A massless particle in a Gaussian shell in one dimension: local-energy bounds for a nonlocal operator

In the continuum in one dimension (ħ = c = 1), H = |p| + V(r), where |p| = √(−∇²), r = |x| and V = −40e^(−(r − 2)²). Bound the lowest level E for even parity and odd parity. Gaps are relative to the binding energy.

Bounds are rounded outwards (lower ones down, upper ones up). Gaps come from the printed numbers.

Dividing out x turns the odd sector into the radial problem in D = 3 dimensions, and the even one has D = 1. The kernel of |p| is negative off the diagonal, so Barta's inequality survives: E ≥ inf L, with L = V + (|p|ψ)/ψ, for any positive ψ. Take ψ = z^h Q(z), with z = a²/(a² + r²), h = (D + 1)/2 and a polynomial Q. Since z^h is the Poisson kernel, |p| acts on it by a derivative in a, and further derivatives give |p|z^(h+j) = z^h Tⱼ(z)/a, with T₀ = 2hz − 1 and Tⱼ₊₁ = Tⱼ + [Tⱼ/2 − (1 − z)(hTⱼ + zTⱼ′)]/(h + j). For each number of terms, a is chosen anew and linear programs choose Q, which is rounded to integers, and interval arithmetic proves each infimum. The tables show L at a few radii, the Ritz upper bound from the same functions, and the gap between the two bounds.

For even parity, D = 1, and the recursion starts with T₀ = −1 + 2z, T₁ = −1/2 − 2z + 4z², T₂ = −3/8 − 3z/4 − 3z² + 6z³ and T₃ = −5/16 − z/2 − z² − 4z³ + 8z⁴.
- a = 4 and Q = 1 give L = V + (−1 + 2z)/4 ≥ −39.9, tightest at r ≈ 2.0. This ψ has ⟨|p|⟩ = 1/8 and ⟨V⟩ ≈ −14.457.
- a = 1.5 and Q = 8 − 18z + 11z² give L = V + (−25 + 350z − 840z² + 528z³)/(12Q) ≥ −39.6, tightest at r ≈ 2.0.
- a = 2 and Q = 83 − 964z + 4092z² − 7817z³ + 6871z⁴ − 2264z⁵ give L ≥ −38.7, tightest at r ≈ 2.0.
- With two or four terms the search removed under 15% of the error, so no bound is listed.
terms | L(0.4) | L(1.2) | L(2.5) | L(5) | L(12) | lower | upper | gap | lower bound's time
1 | −2.8 | −20.9 | −31.0 | −0.1 | −0.2 | −39.9 | −14.33 | 70% | 9 ms
3 | −3.2 | −21.4 | −30.8 | −0.02 | −0.2 | −39.6 | −23.05 | 45% | 0.2 s
6 | −1.3 | −28.6 | −30.8 | 0.1 | 0.04 | −38.7 | −32.56 | 17% | 6.7 s
With up to eight terms Ritz reaches −34.54, which leaves a gap of 11% of the binding energy, itself about 36.6.

For odd parity, D = 3, and the recursion starts with T₀ = −1 + 4z, T₁ = −1/4 − 2z + 6z², T₂ = −1/8 − z/2 − 3z² + 8z³ and T₃ = −5/64 − z/4 − 3z²/4 − 4z³ + 10z⁴.
- a = 3 and Q = 1 give L = V + (−1 + 4z)/3 ≥ −39.5, tightest at r ≈ 2.0. This ψ has ⟨|p|⟩ = 1/2 and ⟨V⟩ ≈ −20.717.
- a = 1.5 and Q = 1 + 555z − 1624z² + 1194z³ give L = V + (−961 − 18960z + 233808z² − 568576z³ + 382080z⁴)/(48Q) ≥ −39, tightest at r ≈ 2.0.
- With two or three terms the search removed under 15% of the error, so no bound is listed.
terms | L(0.4) | L(1.2) | L(2.5) | L(5) | L(12) | lower | upper | gap | lower bound's time
1 | −2.1 | −20.3 | −30.7 | 0.01 | −0.3 | −39.5 | −20.21 | 53% | 7 ms
4 | 0.4 | −26.6 | −30.5 | −0.7 | −2.7 | −39 | −31.45 | 21% | 0.3 s
With up to eight terms Ritz reaches −34.61, which leaves a gap of 12% of the binding energy, itself about 36.6.

These bounds don't separate even parity from odd parity.